A donor off centre in a square quantum well in a magnetic field

An electron between hard walls at z = 0 and 1.5 has H = ½(p + A)² − 1/r, with r measured from z = 0.5625 on the axis, and A = 2.5(−y, x), in effective atomic units. In the continuum, enclose E, the lowest level with L_z = −1, measured from (2/9)π² + 2.5.

Bounds are rounded outwards (lower ones down, upper ones up), with the costs Δ rounded down, and θ and the lowest K up. Percentages come from the printed bounds, and the one after “at most” is rounded up.

With ρ the distance in the plane, 1/r ≤ 1/ρ, and dropping the diamagnetic term gives the two-dimensional level n = 3/2, E ≥ −2/9 − 5, the last term being B(L_z − 1)/2.

Subband n is sin(nπz/1.5). The next six subbands, 2, 3, 4, 5, 6 and 7, cost 3, 8, 15, 24, 35 and 48 times (2/9)π² more than the lowest, or at least Δ = 6.57, 17.5, 32.8, 52.6, 76.7 and 105. Hydrogen's ground state and the diamagnetic inequality give ⟨1/r⟩ ≤ √(2⟨K⟩) for the whole kinetic energy K. The ratio of that bound to K's excess over the threshold falls as K grows. So in the higher subbands it is greatest at their lowest K, about 11.3, where it's √22.6/6.57 ≤ θ = 0.73. So 0.27Δ is left after the attraction. Let V(ρ) be the elements of 1/r from the lowest subband, with V₁ the diagonal one. Keeping that subband alone, the planar well of depth V₁ bounds E from above. Completing a square with each higher subband's remaining cost gives the deeper well W = V₁ + ΣV²/(0.27Δ), which bounds it from below. The table shows three of the V. Its W sums five, unrounded, and charges the rest of the variance to the sixth Δ.
ρ | 1/ρ | V₁ | V to 2 | V to 3 | V to 4 | variance of 1/r | W | 3.13/ρ − 4.68 + 3.125ρ²
0.06 | 16.7 | 5.81 | 2.5 | −1.5 | −2.4 | 19 | 10.6 | 47.5
0.09 | 11.1 | 4.92 | 1.9 | −1.2 | −1.6 | 8.7 | 7.53 | 30.1
0.1 | 10.0 | 4.70 | 1.7 | −1.1 | −1.4 | 7.0 | 6.88 | 26.7
0.2 | 5.00 | 3.28 | 0.85 | −0.57 | −0.50 | 1.3 | 3.78 | 11.1
0.3 | 3.33 | 2.53 | 0.48 | −0.34 | −0.21 | 0.40 | 2.69 | 6.03
0.4 | 2.50 | 2.06 | 0.30 | −0.22 | −0.094 | 0.15 | 2.12 | 3.65
0.6 | 1.67 | 1.50 | 0.13 | −0.10 | −0.023 | 0.029 | 1.51 | 1.66
0.9 | 1.11 | 1.05 | 0.051 | −0.041 | −0.0033 | 0.0044 | 1.05 | 1.33
1 | 1.00 | 0.954 | 0.039 | −0.032 | −0.0017 | 0.0026 | 0.955 | 1.58
2 | 0.500 | 0.494 | 0.0059 | −0.0049 | 2.6e-4 | 6.0e-5 | 0.494 | 9.39
The last column is proved to exceed W, so E ≥ −5 + 4.68 − 3.13²/(2·1.5²) ≥ −2.50. The mean squared separation along z is 2.25·(19/192 − 0.5/π²) ≈ 0.10867, so far out V₁ ≈ 1/ρ − 0.0543/ρ³.

Fine staircases put V₁'s level between −1.2850 and −1.2844, so E ≤ −1.2844. All the V² add up to the variance of 1/r in the lowest subband, so W's sum can stop after a few terms, with the remainder charged to the next Δ:
terms | next Δ | lower | gap/binding | seconds
0 | 6.57 | −1.3247 | 3.1% | 0.5
1 | 17.5 | −1.3132 | 2.2% | 0.5
2 | 32.8 | −1.3119 | 2.1% | 0.5
3 | 52.6 | −1.3118 | 2.1% | 0.5
5 | 105 | −1.3117 | 2.1% | 0.5
So one subband misses at most 2.2% of the binding energy, which is taken at the upper bound. The staircases' own error is 2.2% of the last gap.

The one-subband state has ⟨ρ⟩ ≈ 0.793 and ⟨V₁⟩ ≈ 1.32, and ⟨V²⟩/Δ is 0.037/6.57 ≈ 0.0056 for 2, 0.019/17.5 ≈ 0.0011 for 3, 0.0093/32.8 ≈ 2.8e-4 for 4, 3.3e-4/52.6 ≈ 6.3e-6 for 5 and 0.0010/76.7 ≈ 1.3e-5 for 6 (uncertified).

Moving the donor (at the centre only odd n couple):
its z | θ | lower | upper | gap/binding
0.75 | 0.39 | −1.32771 | −1.32248 | 0.40%
0.5625 | 0.73 | −1.3117 | −1.2844 | 2.1%
0.375 | 0.73 | −1.2300 | −1.1849 | 3.8%
0.1875 | 0.73 | −1.0954 | −1.0572 | 3.6%
0 | 0.73 | −0.9558 | −0.9315 | 2.6%
−0.375 | 0.73 | −0.73963 | −0.72974 | 1.4%